A two-dimensional donor in a disc with a magnetic field and a Robin wall: Temple and Lehmann bounds

In effective atomic units, H = ½(−i∇ + A)² − 2/r acts in the 2D continuum region r < 1.5, with ∂ψ/∂r = −0.25ψ at r = 1.5. The vector potential A_φ = 2r describes a uniform field B = 4. States go as e^(imφ). Enclose E, the lowest level with m = 0. Levels are counted within that sector.

Bounds, including intermediate ones, are rounded outwards (lower ones down, upper ones up). Gaps and percentages come from the printed numbers.

If E < ρ ≤ E₂, the second level, then (H − E)(H − ρ) ≥ 0. That gives Temple's E ≥ ⟨H⟩ − variance/(ρ − ⟨H⟩) whenever ⟨H⟩ < ρ. Here ½(m/r + A_φ)² = 2r². A polynomial with one node whose local energy Hψ/ψ is proved to exceed 1.35 shows that E₂ does too. Rounding down, take ρ = 1.3.

Put r = 1.5x and write the radial function as f(x). On 0 < x < 1,
  Hf = [−4x f″ − 4f′ − (24 − 81x³)f]/(18x).
The measure is x dx, and f needs f′(1) = −(3/8)f(1). In two dimensions ⟨H²⟩ diverges without the cusp f′(0) = −6f(0), so that is imposed too. The first four basis functions are
  f₁ = 19 − 114x + 63x²,  Hf₁ = 96 − 84x + (171/2)x² − 513x³ + (567/2)x⁴
  f₂ = 27x² − 19x³,  Hf₂ = −24 + 2x + (76/3)x² + (243/2)x⁴ − (171/2)x⁵
  f₃ = 35x³ − 27x⁴,  Hf₃ = −70x + (148/3)x² + 36x³ + (315/2)x⁵ − (243/2)x⁶
  f₄ = 43x⁴ − 35x⁵,  Hf₄ = −(1376/9)x² + (1234/9)x³ + (140/3)x⁴ + (387/2)x⁶ − (315/2)x⁷
i, j | ⟨fᵢ, fⱼ⟩ | ⟨fᵢ, Hfⱼ⟩ | ⟨Hfᵢ, Hfⱼ⟩
1, 1 | 3727/10 | 50239/80 | 1411581/560
1, 2 | −1721/20 | −86099/560 | −8805779/12320
2, 2 | 1123/56 | 64541/1680 | 34261979/166320
1, 3 | −4223/56 | −12431/80 | −4672693/6160
2, 3 | 71/4 | 46411/1155 | 48117917/216216
3, 3 | 641/40 | 11293/264 | 79278461/308880
1, 4 | −11213/168 | −133701/880 | −573045521/720720
2, 4 | 1141/72 | 3342257/83160 | 307682185/1297296
3, 4 | 7193/495 | 168386/3861 | 66418427/231660
4, 4 | 8809/660 | 4204295/92664 | 12503993/37440

Alone, f₁ has ⟨H⟩ = 50239/29816 ≈ 1.68, which isn't below 1.3, so it gives no lower bound.
The 2×2 secular equation 90384ε² − 588245ε + 634645 = 0 has roots 1.3653 and 5.1431 (rounded up), so E ≤ 1.3653.
The 3×3 secular equation ε³ − 2.15796ε² − 53.1680ε + 74.0680 ≈ 0 has roots −6.9798, 1.3654 and 7.7725 (rounded up), so E ≤ −6.9798. Lehmann's vector, which maximizes the Temple bound, is near
  f = 4f₁ + 23f₂ − 8f₃ = 76 − 456x + 873x² − 717x³ + 216x⁴,
  Hf = −168 + 270x + 530x² − 2340x³ + (7857/2)x⁴ − (6453/2)x⁵ + 972x⁶,
with ⟨H⟩ ≈ −0.410 and variance 14.73. Subtracting 14.73/1.71 ≈ 8.614 gives E ≥ −9.03.
The 4×4 secular equation ε⁴ − 20.9903ε³ − 43.7359ε² + 1211.67ε − 1515.47 ≈ 0 has roots −7.7908, 1.3579, 7.0219 and 20.402 (rounded up), so E ≤ −7.7908. Lehmann's vector is near
  f = 2f₁ + 17f₂ − 13f₃ + 4f₄ = 38 − 228x + 585x² − 778x³ + 523x⁴ − 140x⁵,
  Hf = −216 + 776x − (5861/9)x² − (8510/9)x³ + (16915/6)x⁴ − 3501x⁵ + (4707/2)x⁶ − 630x⁷,
with ⟨H⟩ ≈ −7.743 and variance 1.762. Subtracting 1.762/9.043 ≈ 0.195 gives E ≥ −7.938.

More polynomials close the gap, which is given relative to Δ = E₂ − E ≈ 9.18:
functions | Ritz upper | Temple with Ritz's vector | Lehmann lower | gap/Δ | seconds
1 | 1.69 | no bound | no bound | – | 0.001
2 | 1.37 | no bound | no bound | – | 0.003
3 | −6.9 | −9.7 | −9.1 | 0.24 | 0.003
4 | −7.79 | −7.95 | −7.94 | 0.016 | 0.004
6 | −7.82140 | −7.82201 | −7.82196 | 6.1e-5 | 0.008
8 | −7.8214564 | −7.8214579 | −7.8214576 | 1.3e-7 | 0.01
11 | −7.821456515247 | −7.821456515297 | −7.821456515283 | 3.9e-12 | 0.02

At ρ = 1.3, raising the lower bound from −7.94 to −7.821456515283 closes 79% of the 4-function gap.

Local-energy bounds on the lowest level at five values of m:
m | lower | upper
1 | 2.8443 | 2.8444
0 | −7.8215 | −7.8214
−1 | −1.1557 | −1.1556
−2 | −0.7486 | −0.7485
−3 | −0.4159 | −0.4158
So E lies below every level of m = 1, −1, −2 and −3.